Lower bounds from spin-reflection positivity for a C₁₂H₁₂ hydrocarbon with one square in the Pariser–Parr–Pople model

The molecule is C₁₂H₁₂, with the SMILES C=CC=CC1=CC(=CC=C)C1=C. Its 12 carbons, numbered in that order, have one π orbital each, and the 12 bonds are 1–2–…–10, 11–12, 5–11 and 7–11. The Hamiltonian is H = −t Σ hᵢⱼ + U Σ nᵢ↑nᵢ↓ + Σ Vᵢⱼ(nᵢ − 1)(nⱼ − 1), where hᵢⱼ = Σσ (c†ᵢσ cⱼσ + h.c.) hops along a bond. Here t = 2.4 eV and U = 11.26 eV. The geometry is idealized as flat, with bonds of 1.4 Å, regular rings, radial bonds from the rings and 120° angles in the chains; 1–2–3–4, 2–3–4–5, 3–4–5–11, 11–7–8–9 and 7–8–9–10 are trans. The last sum has each pair of atoms once. At r Å apart, Vᵢⱼ is Ohno's form U/√(1 + (Ur/14.4)²) rounded to 0.01 eV, which at the shortest distances gives 7.59 eV at 1.40 Å, 6.11 eV at 1.98 Å and 5.25 eV at 2.425 Å.

E(M) is the lowest energy of this finite lattice model with 12 π electrons and Sᶻ = M, that is, with total spin at least M. We certify these energies and the spin gap.

Bounds are rounded outwards (lower ones down, upper ones up), unless marked ≈. Differences and percentages come from the printed numbers, and errors marked < are rounded up.

Atoms 1, 3, 5, 7, 9 and 12 form one sublattice, against six in the other, and we start from half the difference, M = 0. Exchange particles and holes for the down spins, with a sign on one sublattice. A state becomes a 924×924 matrix W, indexed by the occupations a of six up electrons and b of six down holes. H acts as L(W) = TW + WT + D∘W, where T is the spinless hopping, ∘ multiplies entries, and D(a, b) = ½Σᵢⱼ Vᵢⱼ(aᵢ − bᵢ)(aⱼ − bⱼ) with Vᵢᵢ = 11.26 eV. Moving one electron from atom 1 to 2 costs D = 11.26 − 7.59 = 3.67 eV. The matrix V has no eigenvalue below 1.67 eV, so the cross term −a·Vb is minus a Gram matrix.

Replacing a Hermitian W by |W| can't raise that term and changes no other, so some lowest state has W₀ ⪰ 0 (Lieb). If W ≻ 0 and L(W) ⪰ eW, then E(0) tr(W₀W) = tr(W₀L(W)) ≥ e tr(W₀W). This matrix form of Barta's bound needs only 924×924 factorizations for 853,776 amplitudes. The Hückel levels are ±5.732, ±4.070, ±3.467, ±2.130, ±1.640 and ±0.676 eV. W = 1 has L(W) = 2T, so the lowest six give e ≈ 2×(−17.715) = −35.430 eV. The best determinant found gives −23.07448 eV and a converged Lanczos vector −24.96151 eV. Errors below are measured from the latter, as shares of the correlation energy between the two, 1.88703 eV.

The matrix exp(−βT) is a projected spin-density-wave state, and multiplying its entries by exp(−gD), a Jastrow factor, keeps it positive (β and g are in 1/eV). With tr W² = 1 and δ = 10⁻⁷ added to the diagonal, the largest e and the Rayleigh quotient bracket E(0) (a dash is below −100):

β | g = 0 | g = 0.02 | g = 0.05 | g = 0.07 | g = 0.1
0.3 | [−34.9, −22.3] | [−27.6, −22.0] | [−27.1, −21.4] | [−27.5, −20.8] | [−28.0, −19.9]
0.5 | [–, −23.5] | [−71, −23.8] | [−28.2, −23.9] | [−26.1, −23.8] | [−26.7, −23.3]
0.7 | [–, −23.4] | [–, −23.99] | [−43, −24.45] | [−28.4, −24.54] | [−26.6, −24.38]
1.5 | [–, −22.6] | [–, −23.4] | [−75, −24.25] | [−55, −24.57] | [−41, −24.75]
3 | [–, −22.3] | [–, −23.1] | [−98, −24.04] | [−83, −24.40] | [−71, −24.63]
10 | [–, −22.2] | [–, −23.1] | [–, −24.01] | [–, −24.37] | [–, −24.61]

The best lower bound here, at β = 0.5 and g = 0.07, errs by 60%, and the best upper bound, at β = 1.5 and g = 0.1, by 11%. The latter state's own lower bound is worse than that of W = 1. Lanczos vectors grown from W = 1 needn't be positive, so δ is tuned for their lower bounds.

steps | least eigenvalue of W | δ | E(0) ≥ | error | E(0) ≤ | error
4 | −0.04 | 0.1 | −30.32 | 284% | −19.715 | 278%
8 | −0.01 | 0.1 | −26.64 | 89% | −24.235 | 39%
12 | −0.009 | 0.1 | −28.75 | 201% | −24.896 | 3.5%
16 | −9×10⁻⁴ | 0.03 | −28.60 | 193% | −24.9550 | 0.34%
24 | −7×10⁻⁵ | 3×10⁻⁴ | −25.44 | 25% | −24.96146 | 0.0026%
32 | −4×10⁻⁶ | 3×10⁻⁵ | −25.036 | 3.9% | −24.96151 | <0.0006%

After 97 Lanczos steps, W's eigenvalues begin 0.870, 0.280, 0.209, 0.179 and 0.144, and 22 of the 924 are below 10⁻⁷. With δ = 10⁻⁹ it proves −24.96152 ≤ E(0) ≤ −24.96151 eV, in 7.8 s. Other sectors go the same way.

M | size of W | free electrons | E(M) ≥ | E(M) ≤ | E(M) − E(M − 1)
0 | 924 | −35.430 | −24.9616 | −24.9615 | –
1 | 792 | −34.078 | −23.9525 | −23.9524 | [1.0090, 1.0092]
2 | 495 | −30.798 | −21.6471 | −21.6470 | [2.3053, 2.3055]
3 | 220 | −26.538 | −18.5622 | −18.5621 | [3.0848, 3.0850]
4 | 66 | −19.604 | −13.6021 | −13.6020 | [4.9600, 4.9602]
5 | 12 | −11.464 | −8.1208 | −8.1207 | [5.4812, 5.4814]
6 | 1 | 0.000 | 0.0000 | 0.0000 | [8.1207, 8.1208]

So the ground state is a singlet, and the lowest state of higher spin is 1.0090 to 1.0092 eV above it, against 1.352 eV for free electrons.